Three bosons in a triple well, in one dimension

Three bosons (ħ = m = 1) move in the continuum on the whole line, in the potential v(x) = −4 exp(−(x + 3)²/0.5625) − 4.5 exp(−x²/0.5625) − 4 exp(−(x − 3)²/0.5625). They have the Gaussian repulsion w(r) = 2 exp(−4r²). E is the lowest level, and E′ the second level.

Bounds, including those on v, orbital energies and Onsager's cost, are rounded outwards (lower ones down, upper ones up). Gaps come from the printed numbers.

Cutting the line at ±7 with Neumann conditions can only lower E, and v ≥ −0.001 outside. With one, two or three particles out there, their repulsion dropped and the rest bounded as below, the energy is at least −5.290 − 0.001 = −5.291, −2.838 − 2 × 0.001 = −2.840 or −3 × 0.001 = −0.003. So a lower bound for |x| < 7 holds on the whole line, up to −5.291.

Inside the cuts, orbitals 1 to 3 have energies of at least −2.838, −2.450, −2.448. Dropping w gives E ≥ −3 × 2.838 = −8.514.

Onsager: w is positive definite, so the three particles with countercharges 0.5, 0.8 and 0.5 at −3, 0 and 3 have energy ≥ 0, self-terms included. In place of their repulsion, v gains 0.5w(|x + 3|) + 0.8w(|x|) + 0.5w(|x − 3|), at a cost of ½(3 + 0.5² + 0.8² + 0.5²)w(0) + 0.8w(3) + 0.25w(6) ≤ 4.141. The new levels inside the cuts give E ≥ −3 × 1.901 − 4.141 = −9.844, worse than dropping w.

A preliminary trial state gives E ≤ −7.73. Bazley's inequality w ≥ P[P(w + c)⁻¹P]⁻¹P − c holds for any projection P and shift c > 0. If P keeps the orbital products with energy under the cutoff −7.73 + 3c, all others stay at or above −7.73, and a finite matrix gives the bound. Projected singly, the pairs in the orbitals (1,1,1), even or odd under exchange, would trade means for harmonic means:
pair | number | ⟨w⟩ | 1/⟨1/(w + 0.1)⟩ − 0.1
(1,1) even | 3 | 0.997 | 0.320
First order is about −8.514 + 3 × 0.997 ≈ −5.523. The cutoff −7.43 keeps six states and gives −7.816. The best trial state's main configurations in the first eight orbitals have these uncertified weights.
orbitals | energy | in that matrix's lowest state | in the best trial state
(1,2,2) | −2.838 − 2 × 2.450 = −7.738 | 0.0554 | 0.4909
(1,3,3) | −2.838 − 2 × 2.448 = −7.734 | 0.0618 | 0.4766
(1,1,3) | −2 × 2.838 − 2.448 = −8.124 | 0.8249 | 0.0289
(3,3,3) | −3 × 2.448 = −7.344 | left out | 0.0024
(2,2,3) | −2 × 2.450 − 2.448 = −7.348 | left out | 0.0008
(1,1,1) | −3 × 2.838 = −8.514 | 0.0579 | 0.0003
all others | – | under 0.0005 | 0.0001

Rayleigh–Ritz with walls at ±7 gives upper bounds, and gaps are relative to w's effect, 0.776.
c | cutoff | Neumann states | lower | upper | gap | time
0.1 | −7.43 | 6 | −7.816 | −7.732 | 11% | 50 ms
0.7 | −5.63 | 15 | −7.7408 | −7.7369 | 0.50% | 50 ms
1 | −4.73 | 38 | −7.7396 | −7.7370 | 0.34% | 60 ms
2 | −1.73 | 134 | −7.73808 | −7.73736 | 0.093% | 80 ms
3 | 1.27 | 349 | −7.73774 | −7.73745 | 0.037% | 0.15 s
5 | 7.27 | 1002 | −7.737571 | −7.737509 | 0.0080% | 0.82 s
At the fixed cutoff 1.27, c = 0.15 gives −7.74039, c = 1.5 gives −7.73797, c = 3 gives −7.73774 and c = 3.3 gives only the omitted states' 1.27 − 3 × 3.3 = −8.63. Altogether −7.737571 ≤ E ≤ −7.737509.

The same method encloses the other states.
state | bound without w (inside the cuts) | main orbitals and weight | lower | upper | minus E
second level | −8.126 | (1,1,2), 97% | −7.211 | −7.199 | [0.526509, 0.538571]
third level | −8.124 | (1,1,3), 92% | −7.209 | −7.198 | [0.528509, 0.539571]

Other repulsions give:
w | E | E′ − E
0.2 exp(−4r²) | [−8.2198, −8.2179] | [0.19327, 0.19581]
0.5 exp(−4r²) | [−7.9067, −7.9024] | [0.0221, 0.0302]
exp(−4r²) | [−7.7515, −7.7498] | [0.0978, 0.1135]
3 exp(−4r²) | [−7.73565, −7.73541] | [0.87841, 0.93865]